A moment hierarchy for spins 3/2 on a 10-site fragment of the body-centred cubic lattice

All 10 sites have spin s = 3/2. H = Σ J Sᵢ·Sⱼ over 14 bonds:
J = 1 on 1–4, 1–6, 1–7, 2–4, 2–5, 2–7, 3–7, 4–8, 4–9, 4–10, 5–10, 6–9, 7–9, 7–10
It has 1,048,576 states and 16 site symmetries. Enclose its ground-state energy E₀.

Bounds are rounded outwards (lower ones down, upper ones up). Gaps and percentages come from the printed bounds.

Luttinger–Tisza. As a matrix, J + diag(μ) ⪰ 0 for μ = 3 on {1,2,9,10}, 1 on {3,8}, 5 on {4,7} and 2 on {5,6}. Then H + ½Σ μSᵢ² is a sum of squares, and E₀ ≥ −½Σ μ s(s+1) = −½(4×3×3.75 + 2×1×3.75 + 2×5×3.75 + 2×2×3.75) ≥ −52.500. With s² instead, unentangled states have ⟨H⟩ ≥ −31.500.

Or split H into solvable pieces and their symmetry images, and add up the minima. S(A) sums the spins on the sites A:
  S₄·S(1,2,8,9,10) ≥ −(3/2)×(15/2 + 1) = −12.75; likewise S₇·S(1,2,3,9,10)
  S₅·S(2,10) ≥ −(3/2)×(3 + 1) = −6; likewise S₆·S(1,9)
So E₀ ≥ −2×12.75 − 2×6 = −37.5. Luttinger–Tisza's optimum would make S₄·S(1,2,8,9,10) ≈ −18.8, below its minimum.

From above, couple spins of sizes a and b to c (a ⊗ b → c), step by step. In a coupled state Sᵢ acts as gᵢS(A) (projection theorem), with g = 1 at first. Joining A to B adds the energy K times the product S(A)·S(B), where K = Σ J gᵢgⱼ over the bonds between them:
  Align S(1,9) to 3: g = 1/2.
  Align S(2,8,10) to 9/2: g = 1/3.
  Align S(6,7) to 3: g = 1/2.
  S(2,8,10) with S₅, 9/2 ⊗ 3/2 → 3: product (12 − 24.75 − 3.75)/2 = −8.25, K = 2×1×(1/3) = 2/3, energy −5.5; g scales by (24.75 − 8.25)/12 = 11/8 and −3/8.
  S(1,9) with S(2,5,8,10), 3 ⊗ 3 → 6: product (42 − 12 − 12)/2 = 9, K = 0, energy 0; g scales by 1/2 and 1/2.
  S(1,2,5,8,9,10) with S₄, 6 ⊗ 3/2 → 9/2: product (24.75 − 42 − 3.75)/2 = −10.5, K = 2×1×(1/4) + 3×1×(11/48) = 1.1875, energy −399/32; g scales by (42 − 10.5)/24.75 = 14/11 and −3/11.
  S(1,2,4,5,8,9,10) with S₃, 9/2 ⊗ 3/2 → 6: product (42 − 24.75 − 3.75)/2 = 6.75, K = 0, energy 0; g scales by (24.75 + 6.75)/42 = 3/4 and 1/4.
  S(1…5,8,9,10) with S(6,7), 6 ⊗ 3 → 3: product (12 − 42 − 12)/2 = −21, K = 4×1×(21/88)×(1/2) + 2×1×(7/32)×(1/2) + 1×(1/4)×(1/2) = 289/352, energy −6069/352.
So E₀ ≤ −5.5 − 399/32 − 6069/352 = −6197/176, with S = 3.

Matrix-product states of spin 3 keeping 10, 30, 100 and 216 multiplets (2 s) certify E₀ ≤ −36.227, −36.301, −36.3026 and −36.3026. From below, minimize ⟨H⟩ over moments that obey ⟨O†O⟩ ≥ 0 for O in a growing span of operators, and two commutator conditions that any ground state meets. Quadratics are Sᵢ·Sⱼ, Sᵢ×Sⱼ and the symmetric traceless tensors SᵢᵃSⱼᵇ (also with i = j). Gaps are relative to the best trial energy, −36.3026:
  the identity and the 10 spins, which is Luttinger–Tisza with the best μ (13 moments, <0.1 s): E₀ ≥ −52.500, gap 45%
  + quadratics on the 14 bonds (69 moments, <0.1 s): E₀ ≥ −37.146, gap 2.3%
  + quadratics on 33 pairs within distance 2 (149 moments, 0.2 s): E₀ ≥ −36.438, gap 0.37%
  + quadratics on all 45 pairs (182 moments, 0.2 s): E₀ ≥ −36.364, gap 0.17%
  + ⟨[H, Sᵢ·Sⱼ×Sₖ]⟩ = 0 (182 moments, 0.2 s): E₀ ≥ −36.358, gap 0.15%
  + ⟨[O†, [H, O]]⟩ ≥ 0 (182 moments, 0.5 s): E₀ ≥ −36.349, gap 0.13%
  + Sᵢ(Sⱼ·Sₖ) and Sᵢ·Sⱼ×Sₖ on connected sites (557 moments, 0.9 s): E₀ ≥ −36.3075, gap 0.013%
So −3.63075 ≤ E₀/10 ≤ −3.63026. Entanglement gains at least −31.5 + 36.3026 = 4.8026, and the enclosure's width, 0.0049, is 0.10% of that.

The quadratics gain 16.136 in reaching −36.364. That bound falls to −37.635 (8% of the gain lost) without Sᵢ·Sⱼ, falls to −44.650 (51% of the gain lost) without Sᵢ×Sⱼ and barely changes without the tensors.

Uncertified mean ⟨Sᵢ·Sⱼ⟩ in the last relaxation (trial state in brackets), for 37 of the 45 pairs:
  distance 1: −2.47 (−2.47) on 8 pairs like 1–4, −2.85 (−2.85) on 4 pairs like 1–6, −2.58 (−2.58) on 2 pairs like 3–7
  distance 2: 2.08 (2.08) on 4 pairs like 1–2, 2.09 (2.09) on 8 pairs like 1–3, 2.25 (2.25) on 2 pairs like 1–9, 2.14 (2.14) on 4 pairs like 4–5
  distance 3: −2.06 (−2.06) on 4 pairs like 1–5
  distance 4: 2.16 (2.16) on 3–8
The pieces' gap of 3.3% arises as the trial state's unrounded correlations give S₄·S(1,2,8,9,10) ≈ −12.45 against −12.75 and S₅·S(2,10) ≈ −5.70 against −6.

With ⟨H⟩ at most the trial energy, quadratics and commutators certify that in any ground state ⟨Sᵢ·Sⱼ⟩, averaged over the 8 pairs like 1–4, is in [−2.48, −2.45], below the unentangled limit −2.25. Likewise 11.6 ≤ S(S+1) ≤ 12.4, so the total spin is 3. As no loop is frustrated, Lieb–Mattis agrees.